Three charges in a plane, odd under reflection: a lower bound from the local energy, built term by term

Particles 1 and 2 move in the xy plane with masses 1 and 2 and charges −1 and −1, around a fixed particle 3 of charge 4. The distances of 1 and 2 from 3 are a and b, and from each other u. Throughout, ∇² stands for Σ∇ᵢ²/mᵢ and ∇f·∇g for Σ∇ᵢf·∇ᵢg/mᵢ, summed over the moving particles. E is the lowest level with orbital angular momentum 0 whose spatial wave function is odd under y → −y. In units with ħ = 1, in which the Coulomb energy of unit charges at unit distance is 1,
  H = −∇²/2 + V, with V = −4/a − 4/b + 1/u.
A large variational calculation gives E ≈ −9.29711 (computed), and the continuum for this symmetry starts at −64/9 (the symmetry rules out s orbitals). The task is to prove a lower bound without a basis set.

The configurations are |a − b| ≤ u ≤ a + b. The cosines of the triangle's angles at 1, 2 and 3 are c₁ = (a² + u² − b²)/(2au), c₂ = (b² + u² − a²)/(2bu) and c = (a² + b² − u²)/(2ab). The Cartesian coordinates x₁, y₁, x₂, y₂ are measured from 3. The lowest state is unique and has no nodes beyond those that its symmetry forces, so it is χ times a function of a, b and u, where χ = x₁y₂ − y₁x₂. As ∇²χ = 0, ∇²(χf) = χΔf, where Δf = ∇²f + 2∇χ·∇f/χ. Then
  |∇a|² = 1, |∇b|² = 1/2, |∇u|² = 3/2, ∇a·∇b = 0, ∇a·∇u = c₁, ∇b·∇u = c₂/2, Δa = 3/a, Δb = 3/(2b), Δu = 9/(2u).

The local energy of φ = χ exp(−S) is
  W = Hφ/φ = V + ΔS/2 − |∇S|²/2.
For any state ψ of this form, integration by parts gives ⟨ψ|H − W|ψ⟩ = ∫|∇ψ − ψ∇φ/φ|²/2 ≥ 0, so E ≥ inf W (Barta's inequality). Here S must be finite inside the region. It may have cusps, but no kink across a surface, which would add a delta function to W. W is concave in the coefficients of S, so optimizing them is a convex problem with one constraint for each configuration, and only a few constraints are active. Adding a multiple of f to S changes W at the rate Δf/2 − ∇S·∇f. It can raise the best bound by at most its coefficient times the sum of these rates, weighted by the active constraints' Lagrange multipliers. Limits are for ε → 0⁺. Where W diverges, the constraint is that its leading coefficient is not negative, and the rates are those of that coefficient. The rates use the printed coefficients. Multipliers and optimized values are only computed. The multipliers add up to 1, apart from those where W diverges, and negligible ones are left out. “Proved” means that W ≥ the bound, with its denominators cleared, was verified rigorously for all configurations by Bernstein subdivision. Proved bounds are rounded down, and the gaps and their percentages come from the bounds and E as printed.

Start with S = αa + βb + γu, for which
  W = (3α − 8)/(2a) + (3β − 16)/(4b) + (9γ + 4)/(4u) − α²/2 − β²/4 − 3γ²/4 − αγc₁ − βγc₂/2.
With γ = 0, β = 5.34 and α = 2.67, E ≥ −10.7 is proved, which leaves a gap of 1.4 to the computed E.
At the optimum, the active constraints are:
  (1) a = 1/ε + 0.5, b = 0.5, u = 1/ε (particle 1 far away, in line on the same side of 3): W → −α²/2 − αγ − β²/4 + βγ/2 − 3γ²/4 + 3β/2 − 8, multiplier 1
  (2) a = ε, b = 0.5 + ε, u = 0.5 (particle 1 at 3, in line on the same side of 3): εW → 3α/2 − 4, multiplier 1.8
  (3) a = 0.5 + ε, b = ε, u = 0.5 (particle 2 at 3, in line on the same side of 3): εW → 3β/4 − 4, multiplier 1.6
Constraint (1) lies on a = 1/ε + ℓ, b = ℓ, u = 1/ε for some ℓ, where
  W → (3β − 16)/(4ℓ) − (α + γ)²/2 − (β − γ)²/4.

Each new term comes from a scan of simple ones, with constants sized from the variational wave function. Every candidate in turn is added, with all the coefficients roughly optimized, and one is picked by how much of the gap it closes, with a penalty for a long Δf. The other candidates shown are sampled afterwards, favouring those that gain, but leaving out any that beat it or nearly tie. Pairs of the candidates shown are tried too, though some may be skipped. A pair is kept only if it looks clearly better than those tried that include the term picked and have no tiny coefficient. The search also tries dropping a term that it added earlier, or changing any constant in it. These tries are reported only when they are adopted.

Round 1. About 170 candidates are tried for a term δf, including these:
  f = ln(0.5 + u²), Δf = 12/(0.5 + u²) − 6u²/(0.5 + u²)².
  f = a²/(b + u), Δf = 8/(b + u) − 3a²/(2b(b + u)²) − 9a²/(2u(b + u)²) − 4ac₁/(b + u)² + 2a²(2 + c₂)/(b + u)³.
  f = bu/(1 + b + u)², Δf = 9b/(2u(1 + b + u)²) + 3u/(2b(1 + b + u)²) + c₂/(1 + b + u)² − b(15 + 2c₂)/(1 + b + u)³ − u(5 + 2c₂)/(1 + b + u)³ + 6bu(2 + c₂)/(1 + b + u)⁴.
  f = ab/(a + b), Δf = 3a/(2b(a + b)) + 3b/(a(a + b)) − 5a/(2(a + b)²) − 5b/(a + b)² + 3ab/(a + b)³.
With all the coefficients optimized again:
  f | rates at (1), (2), (3) | weighted sum | best δ | bound
  ln(0.5 + u²) | 0, 0, 0 | 0 | no gain (meaning under about 1% of what is left to gain)
  a²/(b + u) | −4.2, 0, −0.75 | −5.4 | −0.19 | −10.24
  bu/(1 + b + u)² | 0, 0, 0.17 | 0.27 | no gain
  ab/(a + b) | −1.2, 1.5, 0.75 | 2.7 | 0.30 | −10.02
Keep ab/(a + b), so that S = αa + βb + γu + δab/(a + b).
With δ = 0.3, γ = 0, β = 5.04 and α = 2.41, E ≥ −10.04 is proved, which leaves a gap of 0.74.
At the optimum, the active constraints are:
  (1) a = 1/ε² + 1/ε, b = 1/ε, u = 1/ε² (both far away, in line on the same side of 3): W → −α²/2 − αγ − β²/4 + βγ/2 − βδ/2 − 3γ²/4 + γδ/2 − δ²/4, multiplier 0.69
  (2) a = 1/ε², b = 1/ε, u = 1/ε² + 1/ε (both far away, in line on opposite sides of 3): W → −α²/2 − αγ − β²/4 − βγ/2 − βδ/2 − 3γ²/4 − γδ/2 − δ²/4, multiplier 0.31
  (3) a = 1/ε + ε, b = ε, u = 1/ε (particle 2 at 3, particle 1 far away, in line on the same side of 3): εW → 3β/4 + 3δ/4 − 4, multiplier 2.6
  (4) a = 0.62ε, b = ε, u = 1.62ε (both at 3, in line on opposite sides of 3): the coefficient of 1/ε in W, multiplier 1

Round 2. About 170 candidates are tried for a term ηf, including these:
  f = a²/(3 + a), Δf = 8/(3 + a) − 7a/(3 + a)² + 2a²/(3 + a)³.
  f = ln(5 + a + b + u), Δf = 3/(a(5 + a + b + u)) + 3/(2b(5 + a + b + u)) + 9/(2u(5 + a + b + u)) − (3 + 2c₁ + c₂)/(5 + a + b + u)².
  f = ln(0.2 + (u − a)²), Δf = −6(u − a)/(a(0.2 + (u − a)²)) + 9(u − a)/(u(0.2 + (u − a)²)) + (5 − 4c₁)/(0.2 + (u − a)²) + 2(4c₁ − 5)(u − a)²/(0.2 + (u − a)²)².
  f = 1/(5 + a + b), Δf = −3/(a(5 + a + b)²) − 3/(2b(5 + a + b)²) + 3/(5 + a + b)³.
  f = (u − a)³/(0.1 + b)², Δf = −9(u − a)²/(a(0.1 + b)²) + 27(u − a)²/(2u(0.1 + b)²) + 3(5 − 4c₁)(u − a)/(0.1 + b)² − 3(u − a)³/(b(0.1 + b)³) − 6c₂(u − a)²/(0.1 + b)³ + 3(u − a)³/(0.1 + b)⁴.
With all the coefficients optimized again:
  f | rates at (1), (2), (3), (4) | weighted sum | best η | bound
  a²/(3 + a) | −2.4, −2.4, 0, 0 | −2.4 | −0.28 | −9.85
  ln(5 + a + b + u) | 0, 0, 0, 0.91 | 0.91 | 0.81 | −9.76
  ln(0.2 + (u − a)²) | 0, 0, 0, 0 | 0 | no gain
  1/(5 + a + b) | 0, 0, 0, −0.13 | −0.13 | −7.5 | −9.67
  (u − a)³/(0.1 + b)² | 2.7, −2.7, 0, 0 | 1.0 | no gain
Keep 1/(5 + a + b), so that S = αa + βb + γu + δab/(a + b) + η/(5 + a + b).
With η = −8, δ = 0.53, γ = −0.06, β = 4.81 and α = 2.14, E ≥ −9.69 is proved, which leaves a gap of 0.39.
At the optimum, the active constraints are:
  (1) a = 2.373, b = 0.273, u = 2.1 (in line on the same side of 3): multiplier 0.53
  (2) a = 0.37, b = 0.33, u = 0.7 (in line on opposite sides of 3): multiplier 0.47
  (3) a = 1/ε + ε, b = ε, u = 1/ε (particle 2 at 3, particle 1 far away, in line on the same side of 3): εW → 3β/4 + 3δ/4 − 4, multiplier 0.14
  (4) a = ε, b = 1/ε + ε, u = 1/ε (particle 1 at 3, particle 2 far away, in line on the same side of 3): εW → 3α/2 + 3δ/2 − 4, multiplier 0.055

Round 3. About 170 candidates are tried for a term ζf, including these:
  f = u²/(3 + u), Δf = 12/(3 + u) − 21u/(2(3 + u)²) + 3u²/(3 + u)³.
  f = (b − u)²/(1 + a), Δf = 3(b − u)/(b(1 + a)) − 9(b − u)/(u(1 + a)) + 2(2 − c₂)/(1 + a) − 3(b − u)²/(a(1 + a)²) + 4c₁(b − u)/(1 + a)² + 2(b − u)²/(1 + a)³.
  f = (a − b)²/(0.3 + u), Δf = 6(a − b)/(a(0.3 + u)) − 3(a − b)/(b(0.3 + u)) + 3/(0.3 + u) − 9(a − b)²/(2u(0.3 + u)²) + 2(a − b)(c₂ − 2c₁)/(0.3 + u)² + 3(a − b)²/(0.3 + u)³.
  f = ln(2 + b² + u²), Δf = 2(16 + a² + 6b² + 4u²)/(2 + b² + u²)².
  f = bu/(a + b + u), Δf = −(a⁴ − 8a²b² + 2a²bu − 4a²u² − 9ab³ − 3au³ − 2b⁴ + 4b³u + 4b²u²)/(2abu(a + b + u)²).
  f = ln(5 + b² + u²), Δf = 2(40 + a² + 6b² + 4u²)/(5 + b² + u²)².
  f = (u − a)²/(0.1 + b), Δf = −6(u − a)/(a(0.1 + b)) + 9(u − a)/(u(0.1 + b)) + (5 − 4c₁)/(0.1 + b) − 3(u − a)²/(2b(0.1 + b)²) − 2c₂(u − a)/(0.1 + b)² + (u − a)²/(0.1 + b)³.
With all the coefficients optimized again:
  f | rates at (1), (2), (3), (4) | weighted sum | best ζ | bound
  u²/(3 + u) | 1.1, −0.35, 0, 0 | 0.42 | 0.28 | −9.58
  (b − u)²/(1 + a) | 2.8, −0.54, −1.5, 0 | 1.0 | 0.031 | −9.65
  (a − b)²/(0.3 + u) | −4.0, 1.6, −1.5, −3 | −1.7 | −0.14 | −9.47
  ln(2 + b² + u²) | 1.0, −0.58, 0, 0 | 0.26 | 0.17 | −9.63
  bu/(a + b + u) | −0.0047, −0.52, 0.38, −0.38 | −0.21 | −0.22 | −9.64
  ln(5 + b² + u²) | 0.77, −0.19, 0, 0 | 0.32 | 0.38 | −9.57
  (u − a)²/(0.1 + b) | −4.5, −5.0, 0, −3 | −4.9 | −0.029 | −9.58
Keep (a − b)²/(0.3 + u), so that S = αa + βb + γu + δab/(a + b) + η/(5 + a + b) + ζ(a − b)²/(0.3 + u).
With ζ = −0.14, η = −7, δ = 0.1, γ = −0.15, β = 4.96 and α = 2.29, E ≥ −9.477 is proved, which leaves a gap of 0.18.
At the optimum, the active constraints are:
  (1) a = 1.21, b = 0.33, u = 1.12 (66° apart as seen from 3): multiplier 0.77
  (2) a = 0.33, b = 0.25, u = 0.58 (in line on opposite sides of 3): multiplier 0.23
  (3) a = 1/ε + ε, b = ε, u = 1/ε (particle 2 at 3, particle 1 far away, in line on the same side of 3): εW → 3β/4 + 3δ/4 − 3ζ/2 − 4, multiplier 0.21
  (4) a = ε², b = ε + ε², u = ε (both at 3, in line on the same side of 3): ε²W → 3α/2 + 3δ/2 − 3η/50 − 4, multiplier 0.14
  (5) a = ε + ε², b = ε², u = ε (both at 3, in line on the same side of 3): ε²W → 3β/4 + 3δ/4 − 3η/100 − 4, multiplier 0.077

Round 4. About 170 candidates are tried for a term κf, including these:
  f = b²/(0.5 + a + u)², Δf = 4/(0.5 + a + u)² − 6b²/(a(0.5 + a + u)³) − 9b²/(u(0.5 + a + u)³) − 4bc₂/(0.5 + a + u)³ + 3b²(5 + 4c₁)/(0.5 + a + u)⁴.
  f = u²/(2 + a + b + u), Δf = 12/(2 + a + b + u) − 3u²/(a(2 + a + b + u)²) − 3u²/(2b(2 + a + b + u)²) − u(21 + 8c₁ + 4c₂)/(2(2 + a + b + u)²) + 2u²(3 + 2c₁ + c₂)/(2 + a + b + u)³.
  f = ab/(1 + a + b)², Δf = 3a/(2b(1 + a + b)²) + 3b/(a(1 + a + b)²) − 5a/(1 + a + b)³ − 10b/(1 + a + b)³ + 9ab/(1 + a + b)⁴.
  f = (b − u)²/(1 + b + u)², Δf = 3(b − u)/(b(1 + b + u)²) − 9(b − u)/(u(1 + b + u)²) + 2(2 − c₂)/(1 + b + u)² − 3(b − u)²/(b(1 + b + u)³) − 9(b − u)²/(u(1 + b + u)³) + 8(b − u)/(1 + b + u)³ + 6(2 + c₂)(b − u)²/(1 + b + u)⁴.
  f = bu/(1 + b + u)².
With all the coefficients optimized again:
  f | rates at (1), (2), (3), (4), (5) | weighted sum | best κ | bound
  b²/(0.5 + a + u)² | 0.061, 0.35, 0, 0, 0 | 0.13 | 0.13 | −9.455
  u²/(2 + a + b + u) | 0.35, −0.24, −0.19, 0, 0 | 0.17 | 0.29 | −9.429
  ab/(1 + a + b)² | −0.13, 0.018, 0, 0, 0 | −0.096 | −0.89 | −9.410
  (b − u)²/(1 + b + u)² | 0.44, −0.10, 0, 0, 0 | 0.32 | 0.25 | −9.412
  bu/(1 + b + u)² | −0.14, −0.058, 0, 0, 0 | −0.12 | −1.1 | −9.377
Keep bu/(1 + b + u)², so that S = αa + βb + γu + δab/(a + b) + η/(5 + a + b) + ζ(a − b)²/(0.3 + u) + κbu/(1 + b + u)².
With κ = −1.14, ζ = −0.16, η = −8.6, δ = 0.1, γ = −0.156, β = 5.04 and α = 2.25, E ≥ −9.381 is proved, which leaves a gap of 0.084.
At the optimum, the active constraints are:
  (1) a = 1.23, b = 0.44, u = 1.15 (69° apart as seen from 3): multiplier 0.726
  (2) a = 0.348, b = 0.173, u = 0.521 (in line on opposite sides of 3): multiplier 0.25
  (3) a = 0.6, b = 1.9, u = 1.7 (62° apart as seen from 3): multiplier 0.02
  (4) a = 1.05, b = 1.03, u = 0.08 (4° apart as seen from 3): multiplier 0.004
  (5) a = 1.4 + ε, b = ε, u = 1.4 (particle 2 at 3, in line on the same side of 3): εW → 3β/4 + 3δ/4 − 21ζ/17 − 75η/4096 + 35κ/192 − 4, multiplier 0.39
  (6) a = ε, b = 1/ε + ε, u = 1/ε (particle 1 at 3, particle 2 far away, in line on the same side of 3): εW → 3α/2 + 3δ/2 − 3ζ − 4, multiplier 0.13

Round 5. About 170 candidates are tried for a term νf, including these:
  f = 1/(5 + a + u), Δf = −3/(a(5 + a + u)²) − 9/(2u(5 + a + u)²) + (5 + 4c₁)/(5 + a + u)³.
  f = bu/(5 + a + b + u), Δf = 9b/(2u(5 + a + b + u)) + 3u/(2b(5 + a + b + u)) + c₂/(5 + a + b + u) − 3bu/(a(5 + a + b + u)²) − b(15 + 4c₁ + 2c₂)/(2(5 + a + b + u)²) − u(5 + 2c₂)/(2(5 + a + b + u)²) + 2bu(3 + 2c₁ + c₂)/(5 + a + b + u)³.
  f = (b − u)²/(3 + a), Δf = 3(b − u)/(b(3 + a)) − 9(b − u)/(u(3 + a)) + 2(2 − c₂)/(3 + a) − 3(b − u)²/(a(3 + a)²) + 4c₁(b − u)/(3 + a)² + 2(b − u)²/(3 + a)³.
  f = (a − b)²/(0.5 + a + b)², Δf = 6(a − b)/(a(0.5 + a + b)²) − 3(a − b)/(b(0.5 + a + b)²) + 3/(0.5 + a + b)² − 6(a − b)²/(a(0.5 + a + b)³) − 3(a − b)²/(b(0.5 + a + b)³) − 4(a − b)/(0.5 + a + b)³ + 9(a − b)²/(0.5 + a + b)⁴.
With all the coefficients optimized again:
  f | rates at (1), (2), (3), (4), (5), (6) | weighted sum | best ν | bound
  1/(5 + a + u) | 0.028, −0.021, 0.017, −0.72, 0, 0 | 0.013 | 1.9 | −9.362
  bu/(5 + a + b + u) | −0.15, 0.19, −0.35, 4.0, 0.13, −0.38 | −0.051 | −0.054 | −9.376
  (b − u)²/(3 + a) | 0.75, −0.26, 0.11, −14, −0.48, 0 | 0.24 | 0.032 | −9.371
  (a − b)²/(0.5 + a + b)² | 0.53, 1.1, 0.10, 0.23, −1.0, 0 | 0.27 | 0.047 | −9.373
Keep 1/(5 + a + u), so that S = αa + βb + γu + δab/(a + b) + η/(5 + a + b) + ζ(a − b)²/(0.3 + u) + κbu/(1 + b + u)² + ν/(5 + a + u).
With ν = 2, κ = −1.06, ζ = −0.16, η = −10.1, δ = 0.095, γ = −0.119, β = 4.99 and α = 2.252, E ≥ −9.364 is proved, which leaves a gap of 0.067.
At the optimum, the active constraints are:
  (1) a = 1.189, b = 0.33, u = 1.181 (81° apart as seen from 3): multiplier 0.727
  (2) a = 0.24, b = 0.16, u = 0.4 (in line on opposite sides of 3): multiplier 0.12
  (3) a = 0.49, b = 0.52, u = 0.45 (53° apart as seen from 3): multiplier 0.11
  (4) a = 1/ε², b = 1/ε, u = 1/ε² + 1/ε (both far away, in line on opposite sides of 3): multiplier 0.04
  (5) a = 0.83, b = 0.83, u = 0.1 (7° apart as seen from 3): multiplier 0.003
  (6) a = 2 + ε, b = ε, u = 2 (particle 2 at 3, in line on the same side of 3): εW → 3β/4 + 3δ/4 − 30ζ/23 − 3η/196 + κ/6 − 4, multiplier 0.34
  (7) a = ε, b = 1/ε + ε, u = 1/ε (particle 1 at 3, particle 2 far away, in line on the same side of 3): εW → 3α/2 + 3δ/2 − 3ζ − 4, multiplier 0.14

Round 6. About 160 candidates are tried for a term τf, including these:
  f = a²/(1 + b + u), Δf = 8/(1 + b + u) − 3a²/(2b(1 + b + u)²) − 9a²/(2u(1 + b + u)²) − 4ac₁/(1 + b + u)² + 2a²(2 + c₂)/(1 + b + u)³.
  f = (a − b)²/(0.5 + a + b)³, Δf = 6(a − b)/(a(0.5 + a + b)³) − 3(a − b)/(b(0.5 + a + b)³) + 3/(0.5 + a + b)³ − 9(a − b)²/(a(0.5 + a + b)⁴) − 9(a − b)²/(2b(0.5 + a + b)⁴) − 6(a − b)/(0.5 + a + b)⁴ + 18(a − b)²/(0.5 + a + b)⁵.
  f = (a − b)/(3 + u), Δf = 3/(a(3 + u)) − 3/(2b(3 + u)) − 9(a − b)/(2u(3 + u)²) + (c₂ − 2c₁)/(3 + u)² + 3(a − b)/(3 + u)³.
  f = bu/(5 + a + b + u).
With all the coefficients optimized again:
  f | best τ | bound
  a²/(1 + b + u) | no gain
  (a − b)²/(0.5 + a + b)³ | 0.063 | −9.350
  (a − b)/(3 + u) | no gain
  bu/(5 + a + b + u) | −0.027 | −9.362
Keep (a − b)²/(0.5 + a + b)³, so that S = αa + βb + γu + δab/(a + b) + η/(5 + a + b) + ζ(a − b)²/(0.3 + u) + κbu/(1 + b + u)² + ν/(5 + a + u) + τ(a − b)²/(0.5 + a + b)³.
With τ = 0.06, ν = 2.4, κ = −1.1, ζ = −0.14, η = −11.4, δ = 0.22, γ = −0.1, β = 4.928 and α = 2.178, E ≥ −9.353 is proved, which leaves a gap of 0.056.

In all, S = 2.178a + 4.928b − 0.1u + 0.22ab/(a + b) − 11.4/(5 + a + b) − 0.14(a − b)²/(0.3 + u) − 1.1bu/(1 + b + u)² + 2.4/(5 + a + u) + 0.06(a − b)²/(0.5 + a + b)³
gives E ≥ −9.353. The gap is 4.0% of the first one, and 2.6% of the binding energy. Optimized, all the terms give −9.350, and leaving out one that was added earlier would give:
  without ab/(a + b): −9.408
  without 1/(5 + a + b): −9.76
  without (a − b)²/(0.3 + u): −9.484
  without bu/(1 + b + u)²: −9.430
  without 1/(5 + a + u): −9.373